The vertical singlet–triplet gap of silabenzene, by partitioning

Silabenzene, C₅H₆Si, is the planar ring SiH–CH–CH–CH–CH–CH, numbered 1 to 6 in that order. The ring atoms lie on a circle in the yz plane, with z pointing from its centre to Si1 and numbers increasing from +z towards +y, and outside bonds are radial. Its bonds, and their symmetric copies, are Si1–C2 = 1.77, C2–C3 = 1.40, C3–C4 = 1.40, Si–H = 1.48 and C–H = 1.09 Å. Ĥ is the Coulomb Hamiltonian of 6 π electrons (44 more are frozen) in 6 orbitals: π₁² π₂² π₃² of Hartree–Fock (RHF) in cc-pVDZ, and the 3 virtual π combinations closest to the STO-3G space. Its rounded integrals define a finite-basis problem, not the continuum one. Energies are in mEh, with totals counted from E(RHF) = −481.729 Eh. The Fock levels are π₁ −470 (25% on C4), π₂ −344 (28% each on C2 and C6), π₃ −280 (33% on Si1), π₄ 207 (52% on Si1), π₅ 238 (28% each on C3 and C5) and π₆ 434 (25% on C4). Percentages are uncertified weights of orbitals on atoms and, below, of vectors in excitations i → a of the RHF determinant (only the largest are listed). The active orbitals are then relaxed to minimize the mean energy of the two states below (CASSCF), and keep their names.

Bound G = E(triplet) − E(singlet) between the lowest states of each spin in these orbitals (labels in C₂v), from growing sets of perturbatively selected configurations. Bounds are rounded outwards. Widths are taken from the printed bounds; other table entries, intermediate steps and diagnostics use unrounded values.

As an exception, the bounds on G come from the printed bounds on the two energies. The Ritz bound U is rounded up.

Each set starts from the heaviest configuration in its spin's lowest state, as found by an untimed diagonalization. The kept configurations give a Ritz bound U, with residual r. Replacing Ĥ's block among the others by anything smaller gives a lower bound, as a small Schur complement. Two choices are a flat floor q, and a scaled diagonal U + κ(D − U), with D each configuration's mean energy. The best q and κ are found from that whole block, and proved by Cholesky factorizations. For small r, the scaled bound is usually about U − e₂/κ, where e₂ = Σr²/(D − U) is the second-order correction.

The singlet (95 ¹A₁ states) starts from RHF's occupations. Its largest second-order terms are 14.6 (π₂ π₃ → π₄ π₅), 9.76 (π₂² → π₅²) and 8.75 (π₃² → π₄²). With a residual norm of 203.38 and q = 162, the flat bound is 82.59 − √(79.41² + 203.38²) ≈ −135.8.
kept | ms | U | ‖r‖ | q | flat bound | e₂ | κ | scaled bound | state that limits κ
1 | 4 | 3.2 | 203 | 162 | −135.8 | 63.9 | 0.32 | −119.5 | 20% π₁ → π₄
3 | 3 | −10.5 | 188 | 165 | −137.0 | 49.1 | 0.36 | −112.2 | 28% π₃² → π₄²
7 | 3 | −39.0 | 150 | 178 | −128.5 | 24.9 | 0.47 | −90.5 | 8.0% π₁ π₃ → π₄ π₆
14 | 4 | −55.9 | 93.3 | 283 | −83.1 | 8.15 | 0.53 | −72.0 | 8.5% π₁ π₃ → π₄²
25 | 3 | −62.0 | 63.0 | 318 | −75.7 | 3.19 | 0.59 | −68.3 | 18% π₁ → π₄
43 | 4 | −64.6 | 34.6 | 330 | −68.9 | 0.987 | 0.65 | −66.5 | 24% π₁ π₃ → π₄²
With 25 kept, the scaled bound is 2.3 under the uncertified −65.999, and the flat one 9.7. Plain U − e₂ is no bound: with 1 kept it gives −60.7, above that −65.999.

The triplet (93 ³A₁ states) starts from π₃ → π₄. Left outside is a state that is 81% π₂ → π₅, too low for a useful κ. With a residual norm of 204.88 and q = 106, the flat bound is 114.83 − √(8.83² + 204.88²) ≈ −90.3.
kept | ms | U | ‖r‖ | q | flat bound | e₂ | κ | scaled bound | state that limits κ
1 | 2 | 123.7 | 205 | 106 | −90.3 | – | – | – | 81% π₂ → π₅
3 | 3 | 103.9 | 190 | 170 | −56.6 | 53.7 | 0.18 | −34.9 | 34% π₁ → π₄
8 | 3 | 83.6 | 169 | 228 | −34.2 | 34.6 | 0.39 | 6.9 | 39% π₁ → π₄
17 | 3 | 70.1 | 137 | 231 | −24.6 | 23.2 | 0.42 | 13.2 | 40% π₁ → π₄
25 | 3 | 60.9 | 123 | 244 | −21.5 | 16.7 | 0.48 | 21.6 | 40% π₁ → π₄
43 | 4 | 44.0 | 60.2 | 291 | 26.6 | 3.06 | 0.61 | 38.5 | 44% π₁ → π₄
With 25 kept, the scaled bound is 19 under the uncertified 40.133, and the flat one 62. Plain U − e₂ is no bound: with 3 kept it gives 50.2, above that 40.133. Ignoring the signs outside the kept 25, as Gershgorin's discs do, would cut κ from 0.48 to 0.02.

Factorizations show that no other symmetry of either spin in this space falls below its bound. Row by row, with the better lower bound, G lies in [−93.5, 243.2], [−24.4, 216.1], [45.9, 174.1], [69.1, 142.1], [83.6, 129.2] and [103.1, 110.5]. The last is [2.80, 3.01] eV, with a width of 7.0% of the uncertified |G| = 106.1 mEh. In this space the singlet is lower, as row 3 is the first to show.